Weighted Anderson clusters for the spin-½ Heisenberg J₂–J₃ chain

Each site n ∈ ℤ has a spin Sₙ of length ½ (ħ = 1), and

H = Σₙ [Sₙ·Sₙ₊₂ + 0.75 Sₙ·Sₙ₊₃].

Bound the ground-state energy per site, e, by sharing each coupling among its copies in a finite cluster, equally and then optimally.

Gaps come from the printed, rounded bounds.

If the translates of K add up to H, then e is at least K's lowest level. All bounds are verified and rounded outwards. On S₁…S₄, equal shares give

K = (1/2) (S₁·S₃ + S₂·S₄) + (3/4) S₁·S₄.

For total spin 0, with S₁ + S₂ of length 0 or 1, the matrix is [[0, −√3/16], [−√3/16, −7/8]]. The sectors of K begin at −(7 + 2√13)/16 ≈ −0.8882 for total spin 0 (2 multiplets), −0.638 for 1 (3) and 0.4375 for 2 (1). So e ≥ −0.889.

On S₁…S₅, equal shares give

K = (1/3) (S₁·S₃ + S₂·S₄ + S₃·S₅) + (3/8) (S₁·S₄ + S₂·S₅).

The sectors of K begin at −0.6762 for total spin ½ (5 multiplets), −0.205 for 3/2 (4) and 0.4375 for 5/2 (1). So e ≥ −0.677.

The lowest multiplet has ⟨S₁·S₃⟩ = −0.26, ⟨S₂·S₄⟩ = −0.05 and ⟨S₃·S₅⟩ = −0.26. To first order, moving part of a positive coupling to a copy with a higher mean raises the level. Optimizing and rounding gives

K = 0.28 S₁·S₃ + 0.44 S₂·S₄ + 0.28 S₃·S₅ + 0.375 S₁·S₄ + 0.375 S₂·S₅.

The sectors of K begin at −0.6661 for total spin ½, −0.280 for 3/2 and 0.4375 for 5/2. So e ≥ −0.667.

Matrix-product states of bond dimension χ give e ≤ −0.374 (χ = 2), −0.499 (χ = 4), −0.511 (χ = 8), −0.524 (χ = 16) and −0.526 (χ = 32 to 48). The table has each cluster's lower bound with equal shares, that level's total spin, and the bound with optimized shares. A gap is the distance to −0.526 as a fraction of |e| ≈ 0.526.

cluster | states | equal shares | total spin | gap | optimized | gap | time
S₁…S₄ | 16 | −0.889 | 0 | 69% | −0.889 | 69% | 0.01 s
S₁…S₅ | 32 | −0.677 | ½ | 29% | −0.667 | 27% | 0.01 s
S₁…S₆ | 64 | −0.708 | 0 | 35% | −0.667 | 27% | 0.03 s
S₁…S₇ | 128 | −0.649 | ½ | 23% | −0.589 | 12% | 0.03 s
S₁…S₈ | 256 | −0.618 | 0 | 17% | −0.578 | 9.9% | 0.09 s
S₁…S₉ | 512 | −0.599 | ½ | 14% | −0.575 | 9.3% | 0.1 s
S₁…S₁₀ | 1024 | −0.611 | 0 | 16% | −0.574 | 9.1% | 0.6 s
S₁…S₁₁ | 2048 | −0.588 | ½ | 12% | −0.562 | 6.8% | 0.6 s
S₁…S₁₂ | 4096 | −0.582 | 0 | 11% | −0.552 | 4.9% | 0.9 s
S₁…S₁₃ | 8192 | −0.577 | ½ | 9.7% | −0.547 | 4.0% | 1 s
S₁…S₁₄ | 16384 | −0.580 | 0 | 10% | −0.545 | 3.6% | 5 s

So −0.545 ≤ e ≤ −0.526. The lower bound comes from the row S₁…S₁₄, by a separate certificate that is not printed. Optimized, S₁…S₉ already beats the −0.577 of 13 spins with equal shares. On S₁…S₁₁ optimizing gains 0.026. With the rest kept equal, reweighting Sₙ·Sₙ₊₂ alone recovers 79% of the unrounded gain; Sₙ·Sₙ₊₃ alone, 22% (separate gains need not add up).

On S₁…S₁₄, the rounded shares below, listed from left to right, prove e ≥ −0.546. This cluster's −0.545 in the table above uses the shares before rounding. At the optimum, some state of the lowest level gives all copies of a term one mean. The means are uncertified.

term | copies' means at equal shares | new shares | common mean at the optimum | trial state
Sₙ·Sₙ₊₂ | −0.62, −0.45, −0.12, −0.30, −0.44, −0.27, −0.27, −0.44, −0.30, −0.12, −0.45, −0.62 | 0.01, 0.04, 0.08, 0.1, 0.13, 0.14, 0.13, 0.14, 0.1, 0.08, 0.04, 0.01 | −0.345 | −0.330
Sₙ·Sₙ₊₃ | −0.19, −0.38, −0.28, −0.31, −0.22, −0.37, −0.22, −0.31, −0.28, −0.38, −0.19 | 0.03, 0.06, 0.05, 0.08, 0.11, 0.09, 0.11, 0.08, 0.05, 0.06, 0.03 | −0.267 | −0.262

Periodic rings have the uncertified energies per site −0.5423 for 14 sites (inside [−0.545, −0.526]), −0.5289 for 15 (inside) and −0.5373 for 16 (inside).

With coupling J on Sₙ·Sₙ₊₃, the cluster S₁…S₅ has these rounded best shares. The upper bounds use χ ≤ 16.

J | equal-share bound | shares of Sₙ·Sₙ₊₂ | Sₙ·Sₙ₊₃ | e ≥ | e ≤
0.375 | −0.597 | 0.43, 0.14, 0.43 | 0.1875, 0.1875 | −0.551 | −0.455
1.125 | −0.928 | 0.28, 0.44, 0.28 | 0.5625, 0.5625 | −0.920 | −0.638
1.5 | −1.191 | 0.25, 0.5, 0.25 | 0.75, 0.75 | −1.185 | −0.772
2.25 | −1.733 | 0.25, 0.5, 0.25 | 1.125, 1.125 | −1.729 | −1.068